Borromean windows of AAABC and its parts, in Morse wells

Particles move in the three-dimensional continuum at zero total momentum, with H = Σkᵢpᵢ² + gΣxᵢⱼ v(rᵢⱼ), p = −i∇ and v(r) = 2 exp(−2r) − exp(−r). Here k = ħ²/2m is 1 for A, 1/3 for B and 1/10 for C, and x is 0 for AA, 1 for AB, 0.58 for AC and 0.32 for BC. Like particles are bosons. For AAB, AAC, ABC, AAAB, AAAC, AABC and AAABC, numbered as written, bound the critical g above which H has negative spectrum. Which can be bound while none of their parts is?

Bounds are rounded outwards (lower ones down, upper ones up), which can only narrow a proved window. The table's ratios come from the printed bounds, and are also rounded outwards.

Counting nodes at zero energy shows that p² + gv first binds at g₀ ∈ [2.3818, 2.3819]. So a pair binds at g₀(kᵢ + kⱼ)/x, which is in [3.175, 3.176] for AB, [4.517, 4.518] for AC and [3.225, 3.226] for BC.
If the kinetic energy T is at least Σaᵢⱼpᵢⱼ², with each pᵢⱼ conjugate to rᵢⱼ, then H ≥ 0 for g ≤ g₀ min(a/x). The naive shares (kᵢ + kⱼ)/(number of bodies − 1) drop each pair's overall motion, and Hall and Post's (kᵢ + kⱼ)(mᵢ + mⱼ)/Σm do not. Better still, take a simplex with squared edges Dᵢⱼ, put (Dⱼₗ − Dᵢₗ)/2Dᵢⱼ of each spectator's pₗ into pᵢⱼ, match T whenever pᵢ = −pⱼ and the rest vanish, and tune D until a is nearly proportional to x. Shares and their equations are exact rationals, used unrounded, and decimals of a/x are rounded down. In the other direction, a trial state has negative energy above g = ⟨T⟩/⟨−Σxv⟩.

AAB. For AB, the naive a/x = 2/3 gives 1.587, and Hall and Post's 16/15 gives 2.540. Edges D₁₂ = 61 and D₁₃ = 35 give p₁₂ = (p₁ − p₂)/2 and p₁₃ = (p₁ − p₃)/2 − (13/35)p₂. Matching needs
a₁₂ + 1.5188 a₁₃ ≈ 2
(1/4) a₁₂ + 1.0165 a₁₃ ≈ 1.333
so T ≈ 0.01260 p₁₂² + 1.309 (p₁₃² + p₂₃²). Now a/x ≥ 1.308, and nothing binds up to 3.115.

AAC. For AC, the naive a/x = 0.9482 gives 2.258, and Hall and Post's 1.738 gives 4.139. Edges D₁₂ = 61 and D₁₃ = 32 give p₁₂ = (p₁ − p₂)/2 and p₁₃ = (p₁ − p₃)/2 − (29/64)p₂. Matching needs
a₁₂ + 1.8169 a₁₃ ≈ 2
(1/4) a₁₂ + 1.0022 a₁₃ ≈ 1.1
so T ≈ 0.01060 p₁₂² + 1.095 (p₁₃² + p₂₃²). Now a/x ≥ 1.887, and nothing binds up to 4.494.

ABC. For AB, AC and BC, the naive a/x = (2/3, 0.9482, 0.6770) gives 1.587, and Hall and Post's (8/21, 1.490, 1.257) gives only 0.907. Edges D₁₂ = 69, D₁₃ = 67 and D₂₃ = 39 give p₁₂ = (p₁ − p₂)/2 − (14/69)p₃, p₁₃ = (p₁ − p₃)/2 − (15/67)p₂ and p₂₃ = (p₂ − p₃)/2 − (1/39)p₁. Matching needs
a₁₂ + 0.5240 a₁₃ + 0.2763 a₂₃ ≈ 1.333
0.4941 a₁₂ + a₁₃ + 0.2250 a₂₃ ≈ 1.1
0.0883 a₁₂ + 0.0762 a₁₃ + a₂₃ ≈ 0.4333
so T ≈ 0.9559 p₁₂² + 0.5588 p₁₃² + 0.3064 p₂₃². Now a/x ≥ (0.9558, 0.9634, 0.9573), and nothing binds up to 2.276.

AAAB. For AB, the naive a/x = 4/9 gives 1.058, and Hall and Post's 8/9 gives 2.117. Edges D₁₂ = 65 and D₁₄ = 37 give p₁₂ = (p₁ − p₂)/2 and p₁₄ = (p₁ − p₄)/2 − (14/37)(p₂ + p₃). Matching needs
(3/2) a₁₂ + 1.5431 a₁₄ ≈ 2
(1/2) a₁₂ + 1.0296 a₁₄ ≈ 1.333
so T ≈ 0.002205 (p₁₂² + p₁₃² + p₂₃²) + 1.294 (p₁₄² + p₂₄² + p₃₄²). Now a/x ≥ 1.293, and nothing binds up to 3.079.

AAAC. For AC, the naive a/x = 0.6321 gives 1.505, and Hall and Post's 1.604 gives 3.820. Edges D₁₂ = 63 and D₁₄ = 33 give p₁₂ = (p₁ − p₂)/2 and p₁₄ = (p₁ − p₄)/2 − (5/11)(p₂ + p₃). Matching needs
(3/2) a₁₂ + (441/242) a₁₄ = 2
(1/2) a₁₂ + (243/242) a₁₄ = 11/10
so T = (1/160) (p₁₂² + p₁₃² + p₂₃²) + (1573/1440) (p₁₄² + p₂₄² + p₃₄²). Now a/x ≥ 1.883, and nothing binds up to 4.484.

AABC. For AB, AC and BC, the naive a/x = (4/9, 0.6321, 0.4513) gives 1.058, and Hall and Post's (16/45, 1.390, 1.173) gives only 0.846. Edges D₁₂ = 144, D₁₃ = 87, D₁₄ = 83 and D₃₄ = 38 give p₁₂ = (p₁ − p₂)/2, p₁₃ = (p₁ − p₃)/2 − (19/58)p₂ − (15/58)p₄, p₁₄ = (p₁ − p₄)/2 − (61/166)p₂ − (49/166)p₃ and p₃₄ = (p₃ − p₄)/2 − (1/19)(p₁ + p₂). Matching needs
a₁₂ + 1.3698 a₁₃ + 1.5050 a₁₄ ≈ 2
(1/4) a₁₂ + 1.0297 a₁₃ + 0.6375 a₁₄ + 0.3054 a₃₄ ≈ 1.333
(1/4) a₁₂ + 0.5803 a₁₃ + 1.0176 a₁₄ + 0.2001 a₃₄ ≈ 1.1
0.1165 a₁₃ + 0.0839 a₁₄ + a₃₄ ≈ 0.4333
so T ≈ 0.004982 p₁₂² + 0.8888 (p₁₃² + p₂₃²) + 0.5166 (p₁₄² + p₂₄²) + 0.2864 p₃₄². Now a/x ≥ (0.8888, 0.8906, 0.8950), and nothing binds up to 2.116.

AAABC. For AB, AC and BC, the naive a/x = (1/3, 0.4741, 0.3385) gives 0.793, and Hall and Post's (1/3, 1.303, 1.100) gives 0.793. Edges D₁₂ = 342, D₁₄ = 203, D₁₅ = 193 and D₄₅ = 76 give p₁₂ = (p₁ − p₂)/2, p₁₄ = (p₁ − p₄)/2 − (139/406)(p₂ + p₃) − (117/406)p₅, p₁₅ = (p₁ − p₅)/2 − (149/386)(p₂ + p₃) − (127/386)p₄ and p₄₅ = (p₄ − p₅)/2 − (5/76)(p₁ + p₂ + p₃). Matching needs
(3/2) a₁₂ + 1.4192 a₁₄ + 1.5700 a₁₅ ≈ 2
(1/2) a₁₂ + 1.0497 a₁₄ + 0.6938 a₁₅ + 0.3201 a₄₅ ≈ 1.333
(1/2) a₁₂ + 0.6271 a₁₄ + 1.0260 a₁₅ + 0.1885 a₄₅ ≈ 1.1
0.1346 a₁₄ + 0.0877 a₁₅ + a₄₅ ≈ 0.4333
so T ≈ 0.002794 (p₁₂² + p₁₃² + p₂₃²) + 0.8570 (p₁₄² + p₂₄² + p₃₄²) + 0.4965 (p₁₅² + p₂₅² + p₃₅²) + 0.2744 p₄₅². Now a/x ≥ (0.8570, 0.8560, 0.8575), and nothing binds up to 2.038.

Sums of correlated Gaussians (their number and time in brackets) give upper bounds. A cluster also has negative spectrum once any part of it does, which gives the better upper bound 3.176 for AAB (from AB), 4.518 for AAC (from AC), 3.176 for AAAB (from AB) and 4.518 for AAAC (from AC). The last column is the critical g relative to the g at which one of the cluster's pairs first binds, so it is at most 1.
cluster | critical g ≥ | ≤, small basis | ≤, large basis | ratio
AAB | 3.115 | 3.196 (8, 0.2 s) | 3.179 (32, 2.0 s) | [0.980, 1.000]
AAC | 4.494 | 4.533 (8, 0.2 s) | 4.523 (32, 1.3 s) | [0.994, 1.000]
ABC | 2.276 | 2.751 (8, 0.1 s) | 2.715 (32, 0.8 s) | [0.716, 0.856]
AAAB | 3.079 | 3.210 (6, 0.3 s) | 3.181 (28, 4.6 s) | [0.969, 1.000]
AAAC | 4.484 | 4.561 (6, 0.2 s) | 4.526 (28, 3.4 s) | [0.992, 1.000]
AABC | 2.116 | 2.596 (10, 0.3 s) | 2.568 (48, 6.6 s) | [0.666, 0.809]
AAABC | 2.038 | 2.521 (6, 0.5 s) | 2.484 (28, 12 s) | [0.641, 0.783]
For AAB no window below the pair's 3.175 is proved. For AAC no window below the pair's 4.517 is proved. ABC is bound with no bound part for 2.715 < g ≤ 3.175. For AAAB no window below the pair's 3.175 is proved. For AAAC no window below the pair's 4.517 is proved. AABC has negative spectrum before any pair does, but ABC is only excluded up to 2.276, so which of them binds first is undecided. AAABC has negative spectrum before any pair does, but AABC is only excluded up to 2.116, so which of them binds first is undecided.